A particle in a dodecomino

· A · · ·
· B · C ·
D E F G H
I J K · ·
· L · · ·

A to L are unit squares. Bound the lowest eigenvalue λ of the continuum −∇² in the lettered region, with ψ = 0 on its walls. Where is the coarse lower bound's slack?

Bounds are rounded outwards (lower ones down, upper ones up). Gaps come from the printed bounds.

Enlarging the region lowers λ, so the enclosing 5×5 box gives λ ≥ π²(1/25 + 1/25) ≥ 0.7895. Rounding it into a disc of the same area 12 also lowers it (Faber–Krahn), so λ ≥ 2.4048²π/12 ≥ 1.514. Along a wall-to-wall chord of length ℓ, the kinetic energy is at least π²/ℓ² per unit probability. Summed over the axis-parallel chords through a point, 1/ℓ² is 1/25 + 1/25 = 2/25 in E; 1/25 + 1/9 = 34/225 in J; 1/25 + 1/4 = 29/100 in D, F and G; 1/9 + 1/4 = 13/36 in I and K; 1/25 + 1 = 26/25 in A, B, H and L; 1/4 + 1 = 5/4 in C. So λ ≥ 2π²/25 ≥ 0.7895.

The inscribed 3×2 rectangle DEFIJK gives λ ≤ 13π²/36 ≤ 3.565. A better trial state mixes the normalized ground states of two rectangles, each extended by zero: u₁ on DEFIJK (3×2, level 3.565) and u₂ on ABEJL (1×5, level 10.27). Where they overlap, (∫uᵢuⱼ, ∫∇uᵢ·∇uⱼ) is (0.528, 0.788) for u₁u₂. These are rounded to the safe side, and ψ = 5u₁ + u₂ has ∫ψ² ≥ 31.28 and ∫|∇ψ|² ≤ 107.275, so λ ≤ 3.430.

Hersch's method gives each shared edge its own number p, and adds p∫ψ² over that edge to the energy on one side and −p∫ψ² on the other, which changes nothing in total. Each square then separates into intervals with these Robin coefficients at their ends (∞ at walls), and λ is at least the lowest square's level. The table gives each interval's two coefficients and its ground state, with rounded constants and coordinates measured within the square, and adds up the exact levels, each rounded down.

square | x ends: ground state | y ends: ground state | level ≥
A | (∞, ∞): sin(πx) | (−2.7, ∞): sinh(2.67(1−y)) | 9.869 − 7.153 = 2.716
B | (∞, ∞): sin(πx) | (−2.6, 2.7): sinh(2.60(1−y) + 2.0) | 9.869 − 6.758 = 3.111
C | (∞, ∞): sin(πx) | (−2.7, ∞): sinh(2.67(1−y)) | 9.869 − 7.153 = 2.716
D | (∞, −0.9): sin(0.542x) | (0, ∞): cos(πy/2) | 0.294 + 2.467 = 2.761
E | (0.9, 0.7): cos(1.18x − 0.65) | (0, 2.6): cos(1.15y) | 1.401 + 1.330 = 2.731
F | (−0.7, 1.7): sinh(0.378(1−x) + 0.23) | (0.2, ∞): sin(1.69(1−y)) | −0.143 + 2.851 = 2.708
G | (−1.7, 2.7): sinh(1.67(1−x) + 0.72) | (∞, 2.7): sin(2.41y) | −2.796 + 5.819 = 3.023
H | (−2.7, ∞): sinh(2.67(1−x)) | (∞, ∞): sin(πy) | −7.153 + 9.869 = 2.716
I | (∞, −0.9): sin(0.542x) | (∞, 0): sin(πy/2) | 0.294 + 2.467 = 2.761
J | (0.9, 0.7): cos(1.18x − 0.65) | (2.7, 0): cos(1.16(1−y)) | 1.401 + 1.354 = 2.755
K | (−0.7, ∞): sin(0.921(1−x)) | (∞, −0.2): sin(1.43y) | 0.847 + 2.050 = 2.897
L | (∞, ∞): sin(πx) | (∞, −2.7): sinh(2.67y) | 9.869 − 7.153 = 2.716

Hence λ ≥ 2.708, set by F. Subdividing tightens this. Each row below uses the optimal p on its grid for the lower bound, and Rayleigh–Ritz with piecewise biquadratic functions for the upper one. Graded parts grow as 1:3:5:… from both ends.

parts per side | numbers p | functions | lower | upper | gap/upper | time
1 | 13 | 27 | 2.764 | 3.052 | 9.4% | 7 ms
2 equal | 74 | 149 | 2.832 | 3.016 | 6.1% | 20 ms
4 equal | 340 | 681 | 2.907 | 2.999 | 3.1% | 40 ms
8 equal | 1448 | 2897 | 2.950 | 2.992 | 1.4% | 0.1 s
8 graded | 1448 | 2897 | 2.969 | 2.989 | 0.67% | 0.1 s
16 graded | 5968 | 11937 | 2.9818 | 2.9874 | 0.19% | 0.7 s

The certificate's 2.708 closes 81% of the gap between Faber–Krahn's 1.514 and the upper bound 2.9874.

With undivided squares, the best p makes all 12 levels equal, and their Lagrange multipliers act as probabilities. On the best trial state the 12 inequalities have a total slack of 2.9874 − 2.764 ≈ 0.22. The shares, uncertified, are:

square | multiplier | trial probability | slack
E | 30.1% | 31.4% | 32.1%
J | 30.2% | 31.0% | 32.4%
F | 11.6% | 10.5% | 14.8%
K | 9.5% | 9.1% | 5.0%
D | 7.5% | 8.0% | 2.8%
I | 7.5% | 8.0% | 2.7%
B | 1.4% | 0.9% | 3.2%
L | 1.3% | 0.8% | 3.0%
G | 0.8% | 0.3% | 3.8%
the other three together | 0.1% | <0.1% | 0.2%